Delsarte–Yudin and Cohn–Woo three-point bounds for 90 particles on the sphere S¹¹ with the Gaussian core exp(−2r²)

N = 90 classical particles lie on the unit sphere in ℝ¹², and r is the chord between two. The energy E sums exp(−2r²) over all 4005 pairs, and E₀ is its minimum.

Bounds are rounded outwards (lower ones down, upper ones up). The percentages that pairs and triples leave or close come from the printed bounds.

With t = x·y = 1 − r²/2, a pair has f(t) = exp(4t − 4). The zonal polynomials of S¹¹ are P₁ = t, P₂ = (12t² − 1)/11, P₃ = (14t³ − 3t)/11, P₄ = (224t⁴ − 84t² + 3)/143, … By the addition theorem, each structure factor S_k = 1 + (1/45) Σ_pairs P_k(t) is a sum of squares. For h = Σ c_k P_k,
E = 4050 c₀ − 45 h(1) + Σ_pairs (f − h) + 45 Σ_(k≥1) c_k S_k,
so E₀ ≥ 4050 c₀ − 45 h(1) if h ≤ f and c₁, c₂, … ≥ 0.

Where should h touch f? The uniform moments are ⟨t^j⟩ = 0, 1/12, 0, 1/56, … If S₁ to S_m vanished, a particle's 89 partners would have Σ t^j = 90⟨t^j⟩ − 1 = −1, 13/2, −1, 17/28, … up to j = m. Rule m, the Gauss or Radau quadrature for these sums, puts w partners at each root t of a polynomial. As f's derivatives are nonnegative, its Hermite interpolant there is an h ≤ f. Each has c_k ≥ 0, and proves E₀ ≥ 45 Σ w f. The last column is the rule's own 1 + Σ w P_(m+1)(t), which no real configuration can make negative. All entries are calculated from the unrounded t and w.
m | polynomial | t (w) | f(t) | lower bound | S_(m+1)
1 | 89t + 1 | −0.011 (89) | 0.01751 | 70.1 | −7.1
2 | (t + 1)(16t − 1) | −1 (6.18), 1/16 (82.82) | 0.0003355, 0.02352 | 87.7 | −6.6
3 | 14t² + 2t − 1 | −0.348 (34.82), 0.205 (54.18) | 0.004552, 0.04162 | 108.61 | 0
The rule for m = 4 is the same. Rule 3 has S₅ = 1.7, S₆ = 1.5, S₇ = 0.65, S₈ = 0.81, S₉ = 1.1, and nothing negative up to k = 16, so by duality those degrees add nothing.

For an explicit h of degree 3, round the nodes to −0.3, −0.3, 0.2, 0.2 (doubled where h is tangent). Calculated unrounded and shown to 5 decimals, f's divided differences are
order 0: 0.00552, 0.00552, 0.04076, 0.04076
order 1: 0.02207, 0.07049, 0.16305
order 2: 0.09685, 0.18512
order 3: 0.17653
h = 0.00552 + 0.02207(t + 0.3) + 0.09685(t + 0.3)² + 0.17653(t + 0.3)²(t − 0.2)
= 0.01768 + 0.07488t + 0.16746t² + 0.17653t³
= 0.03163 + 0.11271 P₁ + 0.15351 P₂ + 0.1387 P₃.
Here f − h = (t + 0.3)²(t − 0.2)² f⁽⁴⁾(ξ)/24 ≥ 0, h(1) = 0.43655 and E₀ ≥ 108.4.

Could real particles follow rule 3? Call its shells A, B. The polynomials ℓ_a = Σ ℓ_ak P_k that are 1 on shell a and 0 on the others are 0.3709 − 1.8074 P₁, 0.6291 + 1.8074 P₁. Sums of their products would be uniform averages, so a pair in shell c, at t, would carry 90 Σ ℓ_ak ℓ_bk P_k(t)/n_k − ℓ_a(1)δ_bc − ℓ_b(1)δ_ac triangles with the other sides a and b, where n_k = 1, 12 counts harmonics. The table uses the unrounded t and ℓ.
ab on c | Gram determinant | count
AA on A | 0.552 | 6.726
AB on A | 0.765 | 27.091
BB on A | 0.765 | 27.091
AA on B | 0.765 | 17.409
AB on B | 0.765 | 17.409
BB on B | 0.891 | 35.774
The counts aren't all integers. About one particle, each of its B partners would see others at azimuthal cosines −0.407 (×17.409), 0.17 (×35.774), so (from the unrounded values) their structure factors on S¹⁰ would start 0, 0, 0, 0.61, 1.72, 1.17.

For three distinct particles x, y, z let u = x·y, v = x·z, p = y·z − uv and q = (1 − u²)(1 − v²). The zonal polynomials of the azimuths about x become Q₀ = 1, Q₁ = p, Q₂ = (11p² − q)/10, Q₃ = (13p³ − 3pq)/10, Q₄ = (65p⁴ − 26p²q + q²)/40, Q₅ = (17p⁵ − 10p³q + pq²)/8, … Averaged over triples, M_k[i, j] = 88⟨u^i v^j Q_k⟩ + ⟨u^(i+j) (1 − u²)^k⟩ is positive semidefinite, by the same addition theorem, and the Gram determinant requires q ≥ p². A semidefinite program adds this up to total degree D, and interval arithmetic verifies its bound.
D | moments | nearest shells t (w) with w > 0.06, uncertified | lower bound | seconds
6 | 22 | −0.35 (34.8), 0.21 (54.2) | no gain | 0.2
8 | 40 | −0.35 (34.8), 0.21 (54.2) | no gain | 0.2
10 | 66 | −0.35 (34.8), 0.21 (54.2) | no gain | 0.5
12 | 101 | −0.35 (34.8), 0.21 (54.2) | no gain | 1.2

The best of 1000 numerical descents has, numerically, 47 kinds of site, with t from −0.578 to 0.399. Its verified energy gives 108.61 ≤ E₀ ≤ 110.02. Random positions average 138.84, so the correlation energy (the amount that the upper bound saves) is 28.82. Pairs alone leave 4.9% of the correlation energy. Triples close 0% of that at D = 6, 0% at D = 8, 0% at D = 10 and 0% at D = 12, leaving 4.9%.